A sum of squares for eight Majorana fermions with eight couplings

The γᵢ are Hermitian, with γᵢγⱼ + γⱼγᵢ = 2δᵢⱼ, and act on 16 states, of both fermion parities. A string is a Hermitian product such as iγ₁γ₂, and squares to 1. Enclose the lowest eigenvalue E₀ of
  (a) H = −iγ₂γ₆ − 2γ₁γ₃γ₅γ₇ + γ₂γ₃γ₄γ₆ − 2γ₂γ₃γ₆γ₇ + 2γ₂γ₄γ₆γ₇ − 2γ₄γ₅γ₆γ₇ − 2γ₄γ₅γ₆γ₈ + γ₅γ₆γ₇γ₈
  (b) H = 2iγ₂γ₆ − 2γ₁γ₃γ₅γ₇ + 2γ₂γ₃γ₄γ₆ − 2γ₂γ₃γ₆γ₇ − 2γ₂γ₄γ₆γ₇ + γ₄γ₅γ₆γ₇ + 2γ₄γ₅γ₆γ₈ − γ₅γ₆γ₇γ₈

Bounds are rounded outwards (lower ones down, upper ones up). Unless stated otherwise, percentages come from the rounded numbers as printed.

(a) Giving each term its own lowest eigenvalue, E₀ ≥ −13. The aim is to write the energy as a constant plus squares A†A, whose means cannot be negative. Take
  A₁ = 8 − 6γ₁γ₃γ₅γ₇ + γ₂γ₃γ₄γ₆ + 4γ₂γ₄γ₆γ₇
    A₁² = 117 − 96γ₁γ₃γ₅γ₇ + 16γ₂γ₃γ₄γ₆ + 64γ₂γ₄γ₆γ₇
  A₂ = 8γ₂γ₄γ₆γ₇ + 6γ₂γ₅ − 3iγ₄γ₇ − 2γ₂γ₄γ₅γ₈ + 3γ₂γ₅γ₇γ₈ + γ₂γ₃γ₄γ₅γ₇γ₈
    A₂†A₂ = 123 − 96γ₄γ₅γ₆γ₇ − 48iγ₂γ₆ + 32γ₅γ₆γ₇γ₈ − 48γ₄γ₅γ₆γ₈ + 16γ₃γ₅γ₆γ₈ + 12γ₃γ₄γ₇γ₈
  A₃ = 2 + 8γ₂γ₄γ₆γ₇ + 6γ₃γ₄ − 2γ₃γ₇ − γ₂γ₄γ₅γ₈ + 3γ₂γ₅γ₇γ₈ − γ₂γ₃γ₄γ₅γ₇γ₈
    A₃†A₃ = 119 + 32γ₂γ₄γ₆γ₇ − 96γ₂γ₃γ₆γ₇ + 32γ₂γ₃γ₄γ₆ + 16γ₅γ₆γ₇γ₈ − 48γ₄γ₅γ₆γ₈ − 16γ₃γ₅γ₆γ₈
Let W = A₁² + A₂†A₂ + A₃†A₃, and compare it with the energy term by term:
operator | coefficient in W | in 48H
iγ₂γ₆ | −48 | −48
γ₁γ₃γ₅γ₇ | −96 | −96
γ₂γ₃γ₄γ₆ | 16 + 32 = 48 | 48
γ₂γ₃γ₆γ₇ | −96 | −96
γ₂γ₄γ₆γ₇ | 64 + 32 = 96 | 96
γ₄γ₅γ₆γ₇ | −96 | −96
γ₄γ₅γ₆γ₈ | −48 − 48 = −96 | −96
γ₅γ₆γ₇γ₈ | 32 + 16 = 48 | 48
γ₃γ₅γ₆γ₈ | 16 − 16 = 0 | 0
γ₃γ₄γ₇γ₈ | 12 | 0
1 | 117 + 123 + 119 = 359 | 0
So 48H = W − 359 − 12γ₃γ₄γ₇γ₈. As ⟨W⟩ ≥ 0 and no string's mean exceeds 1 in size, E₀ ≥ (−359 − 12)/48 = −371/48 ≥ −7.7292.

For an upper bound, start from the uniform mixture with iγ₁γ₅ = iγ₂γ₆ = iγ₃γ₇ = 1. With c = cos θ and s = sin θ, U = exp(iθG/2) has U†PU = cP + i·sPG if P anticommutes with G. Apply U in turn for
  G = γ₂γ₄γ₅γ₇, c₁ = 3/5, s₁ = −4/5
  G = iγ₃γ₄, c₂ = 12/13, s₂ = −5/13
  G = iγ₂γ₃γ₄γ₅γ₇γ₈, c₃ = 24/25, s₃ = −7/25
  G = iγ₄γ₇, c₄ = 24/25, s₄ = −7/25
Only products of the fixed strings have nonzero means in the starting state, so ⟨iγ₂γ₆⟩ = c₁c₃ = 72/125, ⟨γ₁γ₃γ₅γ₇⟩ = ⟨γ₂γ₃γ₆γ₇⟩ = c₂c₃c₄ = 6912/8125, ⟨γ₂γ₃γ₄γ₆⟩ = c₂c₃s₄ = −2016/8125, ⟨γ₂γ₄γ₆γ₇⟩ = s₂c₃ = −24/65, ⟨γ₄γ₅γ₆γ₇⟩ = −s₁c₂c₃ = 1152/1625, ⟨γ₄γ₅γ₆γ₈⟩ = −c₂s₃c₄ = 2016/8125, ⟨γ₅γ₆γ₇γ₈⟩ = −c₂s₃s₄ = −588/8125. This gives ⟨H⟩ = −72/125 − 2·(6912/8125) − 2016/8125 − 2·(6912/8125) + 2·(−24/65) − 2·(1152/1625) − 2·(2016/8125) − 588/8125 ≤ −6.9518.

Hence −7.7292 ≤ E₀ ≤ −6.9518, a gap of 11% of the trial energy's depth below the spectrum's mean (at 0). Numerically (uncertified) E₀ ≈ −7.6291, so the upper bound has 87% of the slack. Of the unrounded lower bound's slack in the ground state, in shares rounded to add up, the squares in turn hold 16%, 34%, 50%, and the leftover terms 0%.

(b) Term by term, E₀ ≥ −14. Take
  A₁ = 1 + 4γ₄γ₅γ₆γ₈ − 2γ₅γ₆γ₇γ₈ + γ₂γ₅γ₇γ₈ − 4γ₂γ₃γ₄γ₅γ₇γ₈
    A₁†A₁ = 38 + 8γ₄γ₅γ₆γ₈ − 4γ₅γ₆γ₇γ₈ + 2γ₂γ₅γ₇γ₈ − 8γ₂γ₄γ₆γ₇ − 32γ₂γ₃γ₆γ₇ + 16γ₂γ₃γ₄γ₆
  A₂ = 4 − 5γ₁γ₃γ₅γ₇ + 3γ₁γ₂γ₃γ₄γ₅γ₆ − 2γ₁γ₂γ₄γ₅γ₆γ₇
    A₂†A₂ = 54 − 40γ₁γ₃γ₅γ₇ − 30γ₂γ₄γ₆γ₇ + 20γ₂γ₃γ₄γ₆
  A₃ = 10 + 8iγ₂γ₆ + 4γ₄γ₅γ₆γ₇ + 6γ₄γ₅γ₆γ₈ − 3γ₅γ₆γ₇γ₈
    A₃² = 225 + 160iγ₂γ₆ + 80γ₄γ₅γ₆γ₇ + 120γ₄γ₅γ₆γ₈ − 60γ₅γ₆γ₇γ₈
Let W = 5A₁†A₁ + 4A₂†A₂ + A₃²:
operator | in W | in 80H
iγ₂γ₆ | 160 | 160
γ₁γ₃γ₅γ₇ | 4·(−40) = −160 | −160
γ₂γ₃γ₄γ₆ | 5·16 + 4·20 = 160 | 160
γ₂γ₃γ₆γ₇ | 5·(−32) = −160 | −160
γ₂γ₄γ₆γ₇ | 5·(−8) + 4·(−30) = −160 | −160
γ₄γ₅γ₆γ₇ | 80 | 80
γ₄γ₅γ₆γ₈ | 5·8 + 120 = 160 | 160
γ₅γ₆γ₇γ₈ | 5·(−4) − 60 = −80 | −80
γ₂γ₅γ₇γ₈ | 5·2 = 10 | 0
1 | 5·38 + 4·54 + 225 = 631 | 0
So 80H = W − 631 − 10γ₂γ₅γ₇γ₈. Thus E₀ ≥ (−631 − 10)/80 = −8.0125.

For an upper bound, start from the uniform mixture with iγ₁γ₅ = iγ₂γ₆ = iγ₃γ₇ = −1. Apply U in turn for
  G = iγ₄γ₇, c₁ = 15/17, s₁ = −8/17
  G = iγ₃γ₄, c₂ = 15/17, s₂ = 8/17
  G = γ₂γ₄γ₅γ₈, c₃ = 12/13, s₃ = −5/13
  G = γ₂γ₄γ₅γ₇, c₄ = 12/13, s₄ = −5/13
Then ⟨iγ₂γ₆⟩ = −c₃c₄ = −144/169, ⟨γ₁γ₃γ₅γ₇⟩ = ⟨γ₂γ₃γ₆γ₇⟩ = c₁c₂c₃ = 2700/3757, ⟨γ₂γ₃γ₄γ₆⟩ = s₁ = −8/17, ⟨γ₂γ₄γ₆γ₇⟩ = c₁s₂c₄ = 1440/3757, ⟨γ₄γ₅γ₆γ₇⟩ = c₃s₄ = −60/169, ⟨γ₄γ₅γ₆γ₈⟩ = s₃ = −5/13, ⟨γ₅γ₆γ₇γ₈⟩ = 0. This gives ⟨H⟩ = 2·(−144/169) − 2·(2700/3757) + 2·(−8/17) − 2·(2700/3757) − 2·(1440/3757) − 60/169 + 2·(−5/13) ≤ −7.4107.

Hence −8.0125 ≤ E₀ ≤ −7.4107, a gap of 8.1% of the trial energy's depth below the spectrum's mean (at 0). Numerically E₀ ≈ −7.7803, so the upper bound has 61% of the slack. The squares hold 27%, 18%, 34%, and the leftover terms 21%.